An acceptor in a cubic valence band

The Luttinger parameters are γ₁ = 1, γ₂ = 0.2 and γ₃ = 0.4. With spin-3/2 matrices J, in effective atomic units, H = 0.75p² − 0.2Σ_a p_a²J_a² − 0.4Σ_(a<b) p_ap_b(J_aJ_b + J_bJ_a) − 1/r. Enclose E, the lowest level with F_z = L_z + J_z ≡ 1/2 mod 4 and even parity, in the 3D continuum.

Bounds, including intermediate ones, are rounded outwards (lower ones down, upper ones up). Gaps and percentages come from the printed numbers.

The bands' inverse masses are 0.6 and 1.4 along [001], and 0.2 and 1.8 along [111]. The kinetic energy is ½p·Gp for a 12×12 matrix G, whose symmetric choice has eigenvalues −0.3211 (×4), 1.121 (×4), 1.8 (×2) and 2.6 (×2). The momenta commute, so −0.07iε_abc J_c + 0.27iε_abc J_c³ can be added to G_ab for free, which makes them 0.1920 (×4), 0.2043 (×4), 1.39875 (×2) and 3.80875 (×2).

The kinetic energy is at least 0.0955p², and the sector's lowest Coulomb level has n = 1, so E ≥ −1/(2·0.191·1²) ≥ −2.6179. From above, the trial function e^(−λr) with nℓ, m, spin = 1s, 0, 1/2 has ⟨H⟩ = 0.5λ² − λ, and λ = 1 gives E ≤ −0.5.

To prove E ≥ ε, show that H − ε has no negative eigenvalue. For a share t of the kinetic energy, write H − ε = [t(p² + λ²)/2 − 1/r] + W. The bracket is diagonal in the Sturmians, which are Coulomb functions with the common exponent λ and ⟨1/r⟩ = 1. Its entries are tλn − 1, with n = radial nodes + ℓ + 1, so only the first few are negative. W is a sum of squares ‖Xψ‖². Projecting each Xψ on a few Sturmians can only lower it, and leaves a finite matrix (Bazley–Fox).

Take t = 0.19, λ = 3.6 and ε = −1.2313, so that W = ½p·(G − 0.19)p + 0.0001. Drop the last term, which is positive. Let c₁ to c₈ be ψ's coefficients on (nℓ, m, spin) = (1s, 0, 1/2), (2s, 0, 1/2), (3s, 0, 1/2), (3d, 2, −3/2), (3d, 1, −1/2), (3d, 0, 1/2), (3d, −1, 3/2), (3d, −2, −3/2). The bracket is nonnegative on all others, and on these it gives
  −0.316c₁² + 0.368c₂² + 1.052c₃² + 1.052c₄² + 1.052c₅² + 1.052c₆² + 1.052c₇² + 1.052c₈².
Projected on n ≤ 2, the term in p·(G − t)p adds
  1.094(c₁ − (√3/3)c₃ + (40√3/81)c₄ − (40√6/243)c₆ + 1.140c₇ − (40√3/243)c₈)²
  + 2.469(c₄ − 0.7591c₅ + 0.4620c₆ − 0.4320c₇ + 0.1080c₈)²
  + 0.2139(c₅ − 2.187c₆ + 0.5871c₇ + 0.9466c₈)²
  + 0.09023(c₆ − 0.08123c₇ − 0.6729c₈)²
  + 0.04631(c₇ − 0.3786c₈)²
  + 0.009934(c₈)².
The sum has the diagonal 0.778, 0.368, 1.42, 4.32, 2.69, 2.87, 3.06, 1.42. Eliminating c₈ down to c₁ gives the pivots 1.42, 2.96, 2.22, 2.02, 2.85, 1.17, 0.368, 0.0026. With no negative pivots, E ≥ −1.2313.

Now every square is projected on n ≤ N + 1 and ℓ ≤ max ℓ + 1. The upper bound is Rayleigh–Ritz's on n ≤ N, with its own λ, and both are checked in interval arithmetic.
N | max ℓ | functions | λ | t | lower | upper | gap/binding | seconds, given λ
1 | 0 | 1 | 3.5 | 0.19 | −1.28 | −0.50 | 0.87 | 0.1
2 | 1 | 2 | 3.5 | 0.19 | −1.22 | −0.50 | 0.80 | 0.07
3 | 2 | 8 | 3.5 | 0.16 | −0.981 | −0.838 | 0.16 | 0.08
5 | 4 | 29 | 3.5 | 0.15 | −0.921 | −0.881 | 0.045 | 0.1
7 | 5 | 59 | 4 | 0.11 | −0.910 | −0.886 | 0.027 | 0.1
10 | 6 | 156 | 4 | 0.11 | −0.9008 | −0.8952 | 0.0062 | 0.2
14 | 7 | 268 | 5 | 0.071 | −0.8983 | −0.8959 | 0.0027 | 0.5
20 | 8 | 640 | 6 | 0.049 | −0.89708 | −0.89657 | 5.7e-4 | 2
λ and t are only roughly tuned in each row, so a row can do worse than an earlier bound. The binding energy obeys 0.89657 ≤ −E ≤ 0.89708, and relative gaps use its lower end. The earlier lower bounds fall short of the best upper one by 192% (G's least eigenvalue) and 37% (the worked projection).

Keeping only the lowest angular momenta, at N = 14 and the same λ, with t searched afresh:
max ℓ | its weight in ψ at N = 20 (uncertified) | lower | upper
0 | 0.7708 | −1.26 | −0.49
2 | 0.2168 | −0.938 | −0.862
4 | 0.0106 | −0.9026 | −0.8887

The best Ritz function's moments (uncertified), with the first trial's in brackets, are ⟨1/r⟩ ≈ 1.79 (1.00), ⟨r⟩ ≈ 0.908 (1.50), ⟨p²⟩ ≈ 5.03 (1.00), ⟨J_z⟩ ≈ 0.477 (0.500) and ⟨J_z²⟩ ≈ 0.665 (0.250).

Other levels, bounded the same way:
sector | level | lower | upper | level − E ≥ | ≤
F_z ≡ 3/2 mod 4, even | 1 | −0.8980 | −0.8960 | −0.0015 | 0.0011
F_z ≡ 3/2 mod 4, odd | 1 | −0.37276 | −0.37240 | 0.52381 | 0.52468
F_z ≡ 1/2 mod 4, odd | 1 | −0.37276 | −0.37240 | 0.52381 | 0.52468

Varying a factor on γ₂ and γ₃:
factor | binding at least | at most
0.3 | 0.51892 | 0.51912
0.6 | 0.58749 | 0.58776
0.9 | 0.76904 | 0.76976
1 | 0.89657 | 0.89708